Klein–Gordon levels of a spinless particle in the Yukawa potential, from both sides

In the continuum in three dimensions (ħ = c = 1, unit mass), (E − V)²ψ = (1 − ∇²)ψ with V = −0.45e^(−0.06r)/r. The less singular solution is taken at r = 0. Bound the lowest positive E for ℓ = 0 and ℓ = 1. Errors are relative to the binding energy 1 − E.

Bounds are rounded outwards (lower ones down, upper ones up). Errors come from the printed numbers.

In each sector, and for any φ(r), completing a square gives 1 − ∇² ≥ M = 1 + φ′ + (2ℓ + 2)φ/r − φ². A solution needs (E − V)² ≥ M somewhere, and V ≤ 0, so E ≥ inf L with L = V + √M. From above, a trial energy E < 1 is at or above the level once ⟨(E − V)²⟩ ≥ 1 + ⟨p²⟩ in some state, so any reduced radial function u gives E ≤ ⟨V⟩ + √(1 + ⟨p²⟩ − ⟨V²⟩ + ⟨V⟩²). From a simple start, and with coefficients from convex optimization, each step adds the term that does best and can be rounded and proved in interval arithmetic, with near ties going to the shorter formula. A few of the others, picked by rank, are compared with it, using unrounded and uncertified optima. The tables give L at a few radii, the lower bound's error, and the time to round and prove it. Errors are measured from the middle of a validated node count's interval.

Take ℓ = 0. As V ≥ −0.45/r, N = ½ + √(0.25 − 0.2025) ≈ 0.717945 gives E ≥ N/√(N² + 0.2025) ≥ 0.847 (20%).
1. With φ = 0.3/r + 0.51, M = 0.21/r² + 0.714/r + 0.7399 and L ≥ 0.86, tightest at r ≈ 0.42 and ∞.
2. Adding 1/(5 + r) removes 84% of the error. That gain would be 95% as large with e^(−0.2r) and 38% with e^(−r). With φ = 0.2821/r + 0.491 + 0.23/(5 + r), M = 0.20251959/r² + 0.7049778/r + 0.758919 + 0.330234/(r(5 + r)) − 0.22586/(5 + r) − 0.2829/(5 + r)² and L ≥ 0.8707, tightest at r ≈ 1.1.
3. Adding r e^(−0.2r) removes 94% of the error. That gain would be 97% as large with r/(25 + r²) and 40% with 1/(0.5 + r). With φ = 0.28206/r + 0.488 + 0.2104/(5 + r) + 0.00693r e^(−0.2r), φ′ + 2φ/r = 0.28206/r² + 0.976/r + 0.2104(10 + r)/(r(5 + r)²) + 0.001386(15 − r)e^(−0.2r) and L ≥ 0.87264, tightest at r ≈ 0.30 and 2.2.
4. Adding e^(−0.2r) removes 42% of the error. That gain would be 86% as large with r/√(4 + r²) and 5.8% with r e^(−5r). With φ = 0.282056/r + 0.488 + 0.3/(5 + r) + 0.0064r e^(−0.2r) − 0.0175e^(−0.2r), φ′ + 2φ/r = 0.282056/r² + 0.976/r + 0.3(10 + r)/(r(5 + r)²) + 0.00128(15 − r)e^(−0.2r) + 0.0035(r − 10)e^(−0.2r)/r and L ≥ 0.872691, tightest at r ≈ 0.66 and 3.2.
A node count gives 0.87276156 < E < 0.87276157.
step | L(0.1) | L(0.67) | L(1.7) | L(3.5) | L(7) | error | time
1 | 0.901 | 0.863 | 0.871 | 0.876 | 0.878 | 10% | 40 ms
2 | 0.8798 | 0.8716 | 0.8712 | 0.8743 | 0.8780 | 1.6% | 0.1 s
3 | 0.87268 | 0.87267 | 0.87266 | 0.87279 | 0.87446 | 0.096% | 0.3 s
4 | 0.873072 | 0.872694 | 0.872744 | 0.872697 | 0.873606 | 0.055% | 0.4 s
u = r e^(−0.65r) has ⟨p²⟩ = 0.4225, ⟨V⟩ = −19773/73984 ≈ −0.2673 and ⟨V²⟩ = 177957/1136000 ≈ 0.1567, so the root is about 1.1564 and E ≤ 0.890 (14%). u = r^0.72 e^(−0.529r) has ⟨p²⟩ ≈ 0.63600227, ⟨V⟩ ≈ −0.30537878 and ⟨V²⟩ ≈ 0.34123295, so the root is about 1.17814495 and E ≤ 0.8727662 (0.0036%). The Schrödinger level, near 0.9233 with its rest mass, is too high by about 40%.

Take ℓ = 1. As V ≥ −0.45/r, N = ½ + √(2.25 − 0.2025) ≈ 1.93091 gives E ≥ N/√(N² + 0.2025) ≥ 0.9739 (314%).
1. With φ = 0.6/r + 0.142, M = 1.44/r² + 0.3976/r + 0.979836 and L ≥ 0.98981, tightest at r ≈ 5.8 and ∞.
2. Adding 1/(50 + r) removes 99.7% of the error. That gain would be 99.6% as large with e^(−0.02r). With φ = 0.0691/r + 0.072 + 7.7067/(50 + r), M = 0.20252519/r² + 0.2780496/r + 0.994816 + 29.76173406/(r(50 + r)) − 1.1097648/(50 + r) − 67.09992489/(50 + r)² and L ≥ 0.993685, tightest at r ≈ 7.1 and 26.
3. Adding r/(100 + r²) removes 88% of the error. That gain would be 97% as large with e^(−0.2r). With φ = 0.0691/r + 0.0718 + 7.6792/(50 + r) + 0.0121r/(100 + r²), φ′ + 4φ/r = 0.2073/r² + 0.2872/r + 7.6792(200 + 3r)/(r(50 + r)²) + 0.0121(500 + 3r²)/(100 + r²)² and L ≥ 0.9936953, tightest at r ≈ 3.2, 8.4 and 22.
A node count gives 0.99369674 < E < 0.99369675.
step | L(3) | L(6.6) | L(12) | L(19) | L(30) | error | time
1 | 1.00270 | 0.99004 | 0.99317 | 0.99480 | 0.99486 | 62% | 40 ms
2 | 0.993797 | 0.993686 | 0.993696 | 0.993692 | 0.993690 | 0.19% | 0.1 s
3 | 0.9936955 | 0.9936957 | 0.9936964 | 0.9936960 | 0.9937062 | 0.023% | 0.3 s
u = r² e^(−0.2r) has ⟨p²⟩ = 1/25 = 0.04, ⟨V⟩ = −7200/279841 ≈ −0.025729 and ⟨V²⟩ = 27/21970 ≈ 0.001229, so the root is about 1.019526 and E ≤ 0.99380 (1.6%). u = r^1.8 e^(−0.183r) has ⟨p²⟩ ≈ 0.0415035, ⟨V⟩ ≈ −0.0264880 and ⟨V²⟩ ≈ 0.0013865, so the root is about 1.0202052 and E ≤ 0.993718 (0.34%).

Without the node counts, the best bounds above put the step from one of these levels to the next between 0.120929 and 0.121027.